A stack of six layers of electrons

Fermions with the Coulomb interaction fill parallel planes, each with density 1/(πr_s²) and a neutralizing background in that plane, with no tunnelling. In Hartree units, we bound the ground-state energy per particle, ε, for d = 0.5, 1 and 2.

Layer | Height z | Charge | r_s | Flavours | Principal masses
1 | 0 | −1 | 1 | 2 | 2, 4
2 | d | −1 | 1 | 6 | 2
3 | 2d | −1 | 1.5 | 6 | 1
4 | 3d | −1 | 1 | 2 | 5
5 | 4d | −1 | 1 | 4 | 1
6 | 5d | −1 | 0.8 | 4 | 2

Bounds on ε are rounded outwards (lower ones down, upper ones up). Gaps and the trial's gain come from the printed numbers.

A layer with ν flavours has kinetic energy at least t = 1/(ν m r_s²), and its Fermi sea has the exchange energy −8/(3π√ν r_s), with m the masses' geometric mean and exchange reduced by the ellipse. From above, each layer is independently a sea, a polarized sea or a crystal (a polarized determinant of Gaussians on a triangular lattice). Let x be its share of the particles.

Layer | Share x | t | Exchange | Best state | Kinetic | Potential
1 | 144/865 | 0.17678 | −0.596 | polarized | 0.3536 | −0.8425
2 | 144/865 | 0.08333 | −0.347 | polarized | 0.5000 | −0.8488
3 | 64/865 | 0.07407 | −0.231 | sea | 0.0741 | −0.2310
4 | 144/865 | 0.10000 | −0.600 | crystal | 0.2519 | −0.9167
5 | 144/865 | 0.25000 | −0.424 | sea | 0.2500 | −0.4244
6 | 225/865 | 0.19531 | −0.531 | sea | 0.1953 | −0.5305
So Σxt = 0.1579 and ε ≤ −0.377.

From below (Onsager, Lieb–Narnhofer), smear each charge of layer i, and its background, over a ball of radius Rᵢ, and let zᵢⱼ be the layers' distances. By Newton's theorem that can only lower repulsion. The smeared energy is positive, once the self-energies 3x/(5R) are added. A sheet's potential is −2πn|z|, so unsmearing the backgrounds costs xᵢ⟨|zᵢⱼ + h − h′| − zᵢⱼ⟩/r_s,j² for each ordered pair of layers, h and h′ being heights in their balls. Within a layer that's 18xR/(35r_s²). For hollow shells 3/5 and 18/35 become 1/2 and 2/3.

d = 0.5 | 1 | 2 | 3 | 4 | 5 | 6
R | 0.83 | 0.77 | 0.79 | 0.75 | 0.69 | 0.73
R/r_s | 0.83 | 0.77 | 0.53 | 0.75 | 0.69 | 0.91
self-energy | 0.1203 | 0.1297 | 0.0562 | 0.1332 | 0.1448 | 0.2138
own background | 0.0711 | 0.0659 | 0.0134 | 0.0642 | 0.0591 | 0.1526
The overlap 5–6 (0.69 + 0.73 > 0.5) costs 0.0308, 1–2 (0.83 + 0.77 > 0.5) costs 0.0289, 4–5 (0.75 + 0.69 > 0.5) costs 0.0207, 2–3 (0.77 + 0.79 > 0.5) costs 0.0119 and 3–4 (0.79 + 0.75 > 0.5) costs 0.0114. The remaining overlaps 1–3, 1–4, 2–4, 3–5, 3–6 and 4–6 together cost 0.0037. So ε ≥ 0.1579 − 0.7980 − 0.4263 − 0.1074, which certifies −1.174.

d = 1 | 1 | 2 | 3 | 4 | 5 | 6
R | 0.97 | 0.93 | 1.06 | 0.94 | 0.89 | 0.82
R/r_s | 0.97 | 0.93 | 0.71 | 0.94 | 0.89 | 1.0
self-energy | 0.1030 | 0.1074 | 0.0419 | 0.1063 | 0.1122 | 0.1903
own background | 0.0830 | 0.0796 | 0.0179 | 0.0805 | 0.0762 | 0.1714
The overlap 1–2 (0.97 + 0.93 > 1) costs 0.0064, 4–5 (0.94 + 0.89 > 1) costs 0.0050, 5–6 (0.89 + 0.82 > 1) costs 0.0049, 3–4 (1.06 + 0.94 > 1) costs 0.0039 and 2–3 (0.93 + 1.06 > 1) costs 0.0038. The remaining overlap 1–3 costs less than 0.0001. So ε ≥ 0.1579 − 0.6611 − 0.5086 − 0.0241, which certifies −1.036.

d = 2 | 1 | 2 | 3 | 4 | 5 | 6
R | 1.08 | 1.07 | 1.54 | 1.07 | 1.08 | 0.86
R/r_s | 1.1 | 1.1 | 1.0 | 1.1 | 1.1 | 1.1
self-energy | 0.0925 | 0.0933 | 0.0288 | 0.0933 | 0.0925 | 0.1815
own background | 0.0925 | 0.0916 | 0.0260 | 0.0916 | 0.0925 | 0.1798
The overlap 2–3 (1.07 + 1.54 > 2) costs 0.0001 and 3–4 (1.54 + 1.07 > 2) costs 0.0001. The remaining overlaps 1–2 and 4–5 together cost less than 0.0001. So ε ≥ 0.1579 − 0.5819 − 0.5740 − 0.0003, which certifies −0.999.

ε ≥ | d = 0.5 | d = 1 | d = 2
equal shells | −1.238 (R = 0.6) | −1.088 (R = 0.72) | −1.057 (R = 0.82)
unequal shells | −1.234 | −1.083 | −1.044
unequal balls | −1.174 | −1.036 | −0.999
best gap/0.535, the trial's gain over Σxt | 149% | 123% | 116%